Is the CCSD density matrix that of any state? The H₆²⁺ chain at 1.3 Å, (4e, 6o)

The 6 protons lie in order on a line, with the spacing 1.3 Å. H is the Coulomb Hamiltonian of 4 electrons in the 6 natural orbitals of a ¹Ag CASSCF/6-31G solution. This finite model is defined by its integrals in double precision, and its lower bounds say nothing about the continuum.

Orbitals (D2h labels; main atomic weights):
1 (ag): σ; H3/H4 1s 55%, H2/H5 1s 35%
2 (b₁u): σ; H2/H5 1s 55%, H1/H6 1s 29%
3 (ag): mixed σ; H3/H4 1s 41%, H1/H6 1s 36%
4 (b₁u): σ*; H3/H4 1s 72%, H1/H6 1s 26%
5 (ag): σ*; H1/H6 1s 53%, H2/H5 1s 40%
6 (b₁u): σ*; H1/H6 1s 42%, H2/H5 1s 41%

The determinant Φ with occupations |220000⟩ lies at −2.0876 hartree. E is H's lowest singlet eigenvalue, in millihartree (mEh) from there, and −E will be called the correlation energy. Which positivity conditions do the CCSD moments break, and does that take the CCSD energy below E?

Energy bounds are rounded outwards (lower ones down, upper ones up), and the Hartree–Fock, MP2, CCSD and CCSD(T) energies towards E. The bounds' gaps, and the percentages that follow, come from the printed numbers.

⟨H⟩ is linear in the one- and two-electron density matrices (the moments), so its minimum under conditions that every state obeys is a lower bound, here certified in interval arithmetic. The minimizing moments are called the optimum. With annihilators a, occupations n = a†a and their total N, ⟨B†B⟩ ≥ 0 for any linear combination B of monomials aa (D), a†a† (Q) or a†a (G). For aaa (T1) or a†aa (T2), the three-electron terms cancel in ⟨B†B + BB†⟩ ≥ 0. The moments are spin-invariant, and obey the sum rules ⟨X(N − 4)⟩ = ⟨XS_z⟩ = 0 for X = 1 or a†a.

Full CI (57 ¹Ag functions) gives a state Ψ with the leading weights |220000⟩ 0.832, |202000⟩ 0.067, |111100⟩ 0.051, |022000⟩ 0.016, |020200⟩ 0.012, |110011⟩ 0.0052. Ψ proves E ≤ −110.132 and is numerically exact, so a lower bound's gap to that is its own slack. MP2, CCSD (iterated from the CISD amplitudes) and CCSD(T) are floating-point values for the same H, on the restricted Hartree–Fock solution that Φ relaxes to. Its HOMO–LUMO gap is 0.32 hartree. In mEh from Φ, it lies at −1.715, MP2 at −71.106, CCSD at −109.570 and CCSD(T) at −110.311.

The CCSD moments are symmetrized matrix elements between its left (Λ) and right states. They obey the sum rules and give its energy, but since the two states differ, squares need not be positive. Like the optima, they are uncertified. In this selection, n with no arrow counts both spins, and S is an orbital's spin.
rounded mean of | Ψ | CCSD | DQG+T1+T2 | DQG
n₁ | 1.871 | 1.876 | 1.870 | 1.849
n₂ | 1.782 | 1.770 | 1.781 | 1.762
n₃ | 0.228 | 0.235 | 0.230 | 0.254
n₄ | 0.090 | 0.092 | 0.090 | 0.096
n₅ | 0.015 | 0.014 | 0.016 | 0.021
n₆ | 0.014 | 0.013 | 0.014 | 0.019
a†₃↑a†₃↓a₂↓a₂↑ | −0.243 | −0.256 | −0.243 | −0.251
a†₃↑a†₃↓a₁↓a₁↑ | −0.119 | −0.103 | −0.119 | −0.144
a†₄↑a†₄↓a₁↓a₁↑ | −0.115 | −0.124 | −0.115 | −0.135
S₁·S₂ | −0.036 | −0.038 | −0.035 | −0.025
S₃·S₄ | −0.030 | −0.032 | −0.029 | −0.022

An eigenvalue is the least value of a condition's mean square over B with coefficients of norm 1. For the CCSD moments:
condition | eigenvalue | its operator B
D | −0.0014 | 0.92 a₄↓a₄↑ − 0.25 a₃↓a₃↑ + 0.16 a₅↓a₅↑ + 0.14 a₆↓a₆↑ + 0.11 a₁↓a₁↑ + …
Q | −0.00092 | 0.84 a†₁↑a†₁↓ − 0.53 a†₂↑a†₂↓ + …
G | −0.0013 | 0.67 a†₁↑a₄↑ + 0.67 a†₁↓a₄↓ − 0.18 a†₂↑a₃↑ − 0.18 a†₂↓a₃↓ + …
T1 | −0.00095 | 0.69 a₆↑a₁↓a₁↑ − 0.66 a₆↑a₂↓a₂↑ − 0.14 a₃↑a₂↓a₁↑ − 0.12 a₆↑a₃↓a₃↑ − 0.12 a₄↑a₂↓a₂↑ + …
T2 | −0.0026 | 0.41 n₄↓a₂↑ + 0.37 n₄↑a₂↑ + 0.36 a†₄↓a₃↓a₁↑ + 0.36 n₃↑a₂↑ + 0.33 n₃↓a₂↑ + …

CCSD violates D, for example on orbitals 1 [σ], 3 [mixed σ] and 4 [σ*]. Take B₁ = a₁↓a₁↑, B₂ = a₃↓a₃↑ and B₃ = a₄↓a₄↑.
rounded mean of | Ψ | CCSD
B₁†B₁ = n₁↑n₁↓ | 0.9059 | 0.9061
B₂†B₂ = n₃↑n₃↓ | 0.0866 | 0.0883
B₃†B₃ = n₄↑n₄↓ | 0.0180 | 0.0177
B₁†B₂ = a†₁↑a†₁↓a₃↓a₃↑ | −0.1192 | −0.1028
B₁†B₃ = a†₁↑a†₁↓a₄↓a₄↑ | −0.1148 | −0.1235
B₂†B₃ = a†₃↑a†₃↓a₄↓a₄↑ | 0.0269 | 0.0271
For B = B₁ − B₂ + 7B₃, the last column gives ⟨B†B⟩ = 0.9061 + 0.0883 + 49×0.0177 + 2×0.1028 − 14×0.1235 − 14×0.0271 = −0.0411, against 0.1291 in Ψ.

CCSD violates Q, for example on orbitals 1, 2 [σ], 3 [mixed σ] and 4 [σ*]. Take B₁ = a†₃↑a†₄↑ and B₂ = a†₁↑a†₂↑.
rounded mean of | Ψ | CCSD
B₁†B₁ = (1−n₃↑)(1−n₄↑) = 1 − n₃↑ − n₄↑ + n₃↑n₄↑ | 0.84794 | 0.83929
B₂†B₂ = (1−n₁↑)(1−n₂↑) = 1 − n₁↑ − n₂↑ + n₁↑n₂↑ | 0.00792 | 0.00318
B₁†B₂ = a₄↑a₃↑a†₁↑a†₂↑ = a†₁↑a†₂↑a₄↑a₃↑ | −0.05166 | −0.05290
In the last column the cross term's size exceeds the Cauchy–Schwarz limit √(0.83929×0.00318) = 0.05166. For B = B₁ + 14B₂, ⟨B†B⟩ = 0.83929 + 196×0.00318 − 28×0.05290 = −0.01863, against 0.95378 in Ψ.

CCSD violates G, for example on orbitals 1, 2 [σ], 3 [mixed σ] and 4 [σ*]. Take B₁ = a†₄↑a₁↓, B₂ = a†₂↑a₃↓ and B₃ = a†₁↑a₄↓.
rounded mean of | Ψ | CCSD
B₁†B₁ = n₁↓(1−n₄↑) = n₁↓ − n₁↓n₄↑ | 0.92352 | 0.92554
B₂†B₂ = (1−n₂↑)n₃↓ = n₃↓ − n₂↑n₃↓ | 0.08807 | 0.09463
B₃†B₃ = (1−n₁↑)n₄↓ = n₄↓ − n₁↑n₄↓ | 0.03274 | 0.03396
B₁†B₂ = a†₁↓a₄↑a†₂↑a₃↓ = −a†₁↓a†₂↑a₄↑a₃↓ | 0.12617 | 0.12766
B₁†B₃ = a†₁↓a₄↑a†₁↑a₄↓ = −a†₁↑a†₁↓a₄↓a₄↑ | 0.11477 | 0.12350
B₂†B₃ = a†₃↓a₂↑a†₁↑a₄↓ = −a†₁↑a†₃↓a₄↓a₂↑ | 0.04741 | 0.05420
For B = B₁ + 6B₂ − 13B₃, the last column gives ⟨B†B⟩ = 0.92554 + 36×0.09463 + 169×0.03396 + 12×0.12766 − 26×0.12350 − 156×0.05420 = −0.06282, against 0.76116 in Ψ.

CCSD violates T1, for example on orbitals 1, 2 [σ], 3 [mixed σ] and 4, 6 [σ*]. Take B₁ = a₆↑a₄↑a₃↑ and B₂ = a₆↑a₂↑a₁↑ (braces are anticommutators).
rounded mean of | Ψ | CCSD
{B₁†, B₁} = n₃↑n₄↑n₆↑ + (1−n₃↑)(1−n₄↑)(1−n₆↑) = 1 − n₃↑ − n₄↑ − n₆↑ + n₃↑n₄↑ + n₃↑n₆↑ + n₄↑n₆↑ | 0.84156 | 0.83300
{B₂†, B₂} = n₁↑n₂↑n₆↑ + (1−n₁↑)(1−n₂↑)(1−n₆↑) | 0.00730 | 0.00314
{B₁†, B₂} = [n₆↑ + (1−n₆↑)]a†₃↑a†₄↑a₂↑a₁↑ = a†₃↑a†₄↑a₂↑a₁↑ | −0.05166 | −0.05290
In the last column the cross term's size exceeds the Cauchy–Schwarz limit √(0.83300×0.00314) = 0.05114. For B = B₁ + 14B₂, ⟨B†B + BB†⟩ = 0.83300 + 196×0.00314 − 28×0.05290 = −0.03276, against 0.82588 in Ψ.

The lower bounds L are:
conditions | L | gap over −E | seconds
DQ | −267.233 | 143% | 0.03
DQG | −117.064 | 6.3% | 0.05
DQG+T1 | −113.052 | 2.7% | 0.08
DQG+T1+T2 | −110.280 | 0.13% | 0.5
Each comes with an identity ⟨H⟩ − L = a sum of squares, which holds for any moments that obey the sum rules. Split by condition, the certificates found give, in mEh:
certificate | moments | D | Q | G | T1 | T2 | rounding | ⟨H⟩ − L
DQ | Ψ | 131.346 | 25.753 | – | – | – | 0.002 | 157.101
DQ | CCSD | 132.312 | 25.350 | – | – | – | 0.001 | 157.663
DQG | Ψ | 1.521 | 1.879 | 3.531 | – | – | 0.001 | 6.932
DQG | CCSD | 1.785 | 1.707 | 4.002 | – | – | 0.000 | 7.494
DQG+T1 | Ψ | 0.654 | 0.000 | 1.258 | 1.007 | – | 0.001 | 2.920
DQG+T1 | CCSD | 0.668 | 0.000 | 1.575 | 1.239 | – | 0.000 | 3.482
DQG+T1+T2 | Ψ | 0.007 | 0.000 | 0.000 | 0.029 | 0.110 | 0.002 | 0.148
DQG+T1+T2 | CCSD | 0.139 | 0.000 | 0.000 | 0.021 | 0.549 | 0.001 | 0.710

CCSD is at least 0.562 mEh above E (about 0.51% of −E), although no state has its moments. Only DQG+T1+T2 shows that CCSD(T) is below E, and puts it at least 0.031 mEh below (about 0.028% of −E). MP2 is at least 39.026 mEh above E (about 35% of −E).